Delsarte–Yudin bounds for 25 particles on a circle with the flat-topped repulsion exp(−(r/0.6)³)

N = 25 classical particles lie on the unit circle in ℝ², and r is the chord between two. The energy E sums exp(−(r/0.6)³) over all 300 pairs, and E₀ is its minimum. Particles may coincide.

Bounds are rounded outwards (lower ones down, upper ones up). Gaps and the slack on the trial come from the printed bounds, and shares of the slack are rounded so that they add up.

Write exp(−(r/0.6)³) as f(t), with t = x·y = 1 − r²/2. For a pair at the angle θ put P_k(t) = cos kθ. By the addition theorem, each structure factor S_k = 1 + (2/25) Σ_pairs P_k(t) is a sum of squares. For h = Σ c_k P_k,
E = 312.5 c₀ − 12.5 h(1) + Σ_pairs (f − h) + 12.5 Σ_(k≥1) c_k S_k,
so E₀ ≥ 312.5 c₀ − 12.5 h(1) if h ≤ f and c₁, c₂, … ≥ 0. Numerically f = 0.174 + 0.323 P₁ + 0.259 P₂ + 0.176 P₃ + 0.0947 P₄ + 0.0334 P₅ − 0.00253 P₆ − 0.0165 P₇ − 0.0169 P₈ + … The negative P₆ term rules out h = f.

Linear programs find h, and interval arithmetic proves h ≤ f. The dual optimum (uncertified) gives a particle w partners at each contact point t, and its first negative S_k shows the least degree worth trying next. Up to degree 1 nothing beats h = 0 noticeably.
degree | t (w) with w ≥ 0.01 | f(t) | lower bound | next S_k ≤ −0.002 (k ≤ 30) | seconds
2 | −1 (8.2), 0.457 (15.8) | <10⁻¹², 0.005 | 1.0 | S₃ = −23 | 0.03
3 | −0.714 (12.3), 0.668 (11.7) | <10⁻¹², 0.082 | 11.9 | S₄ = −23 | 0.04
4 | −1 (4.9), −0.328 (9.8), 0.763 (9), 1 (0.29) | <10⁻¹², 2×10⁻⁹, 0.221, 1 | 28.35 | S₅ = −22 | 0.04
5 | −0.882 (7.8), −0.112 (7.5), 0.713 (6.7), 1 (1.9) | <10⁻¹², 2×10⁻⁷, 0.134, 1 | 35.21 | S₆ = −11 | 0.04
7 | −1 (2.8), −0.757 (5.9), −0.084 (6.4), 0.67 (6.6), 1 (2.3) | <10⁻¹², <10⁻¹², 4×10⁻⁷, 0.084, 1 | 36.143 | S₉ = −7.6 | 0.05
9 | −0.972 (3.8), −0.712 (5.1), −0.073 (6.2), 0.671 (6.6), 1 (2.3) | <10⁻¹², <10⁻¹², 5×10⁻⁷, 0.084, 1 | 36.170 | S₁₀ = −6.8 | 0.04
12 | −1 (2.1), …, −0.124 (5.1), 0.124 (1.4), 0.677 (6.4), 1 (2.3) | <10⁻¹², …, 2×10⁻⁷, 2×10⁻⁵, 0.09, 1 | 36.262 | S₁₃ = −6.2 | 0.05
30 | −0.978 (3), …, −0.105 (5.6), 0.309 (0.58), 0.669 (6.4), 1 (2.4) | <10⁻¹², …, 2×10⁻⁷, 0.001, 0.083, 1 | 36.302 | – | 0.1

The best of 300 descents puts the particles on 8 sites, to within r = 0.02: 1 site holding 4 and 7 sites holding 3. Pairs of sites lie at t = −1 (×1), −0.999 (×3), −0.751 (×2), −0.716 (×2), −0.679 (×4), −0.077 (×1), −0.026 (×2), 0.026 (×5), 0.679 (×2), 0.716 (×6). Its S_k start 0.016, 0.020, 0.028, 0.044, 0.077, 0.16, 0.48, 24. Its verified energy gives 36.302 ≤ E₀ ≤ 36.679. Random positions average 52.08, so the correlation energy (the amount that the upper bound saves) is 15.40. Relative to the correlation energy, the gap is 232% at degree 2, 161% at 3, 54% at 4, 9.5% at 5, 3.5% at 7, 3.3% at 9, 2.7% at 12 and 2.4% at 30.

A short certificate is exactly
h = 0.15557 + 0.2936 P₁ + 0.2413 P₂ + 0.1676 P₃ + 0.094 P₄ + 0.0388 P₅ + 0.009 P₆,
with h ≤ f proved on 26 subintervals. It has h(1) = 0.99987 against f(1) = 1, so E₀ ≥ 36.117. Its slack on the trial is 0.562. From unrounded values, the S_k supply 50.0% of that, including S₁ (10.1%), S₂ (10.5%), S₃ (10.4%), S₄ (9.2%), S₅ (6.6%) and S₆ (3.2%). The table shares out the rest, assigning the trial's pairs to the nearest local minimum of f − h.
t | P₁, P₂, P₃, P₄, P₅, P₆ | f | h | pairs | share of slack
−1 | −1, 1, −1, 1, −1, 1 | <10⁻¹² | −0.00013 | 39 | 1.0%
−0.753 | −0.753, 0.134, 0.551, −0.964, 0.901, −0.392 | <10⁻¹² | −3×10⁻⁶ | 78 | 1.7%
−0.084 | −0.084, −0.986, 0.25, 0.944, −0.408, −0.875 | 4×10⁻⁷ | −0.00013 | 78 | 11.6%
0.67 | 0.67, −0.102, −0.807, −0.979, −0.505, 0.302 | 0.08355 | 0.08346 | 78 | 35.1%
1 | 1, 1, 1, 1, 1, 1 | 1.00000 | 0.99987 | 27 | 0.6%

The same h gives E₀ ≥ 0.077785N² − 0.499935N for every N.
N | lower | trial's sites × occupancy | upper
23 | 29.649 | 7×3 + 1×2 | 30.106
24 | 32.805 | 8×3 | 33.035
25 | 36.117 | 1×4 + 7×3 | 36.679
26 | 39.584 | 2×4 + 6×3 | 40.351
27 | 43.207 | 6×4 + 1×3 | 43.998

Must particles come close? If all pairs have r ≥ r₀, h ≤ f is only needed there, and degree 30 gives E ≥ 36.350 for r₀ = 0.02, E ≥ 36.593 for r₀ = 0.05 and E ≥ 37.96 for r₀ = 0.1. The last exceeds the upper bound, so every ground state has a pair with r < 0.1.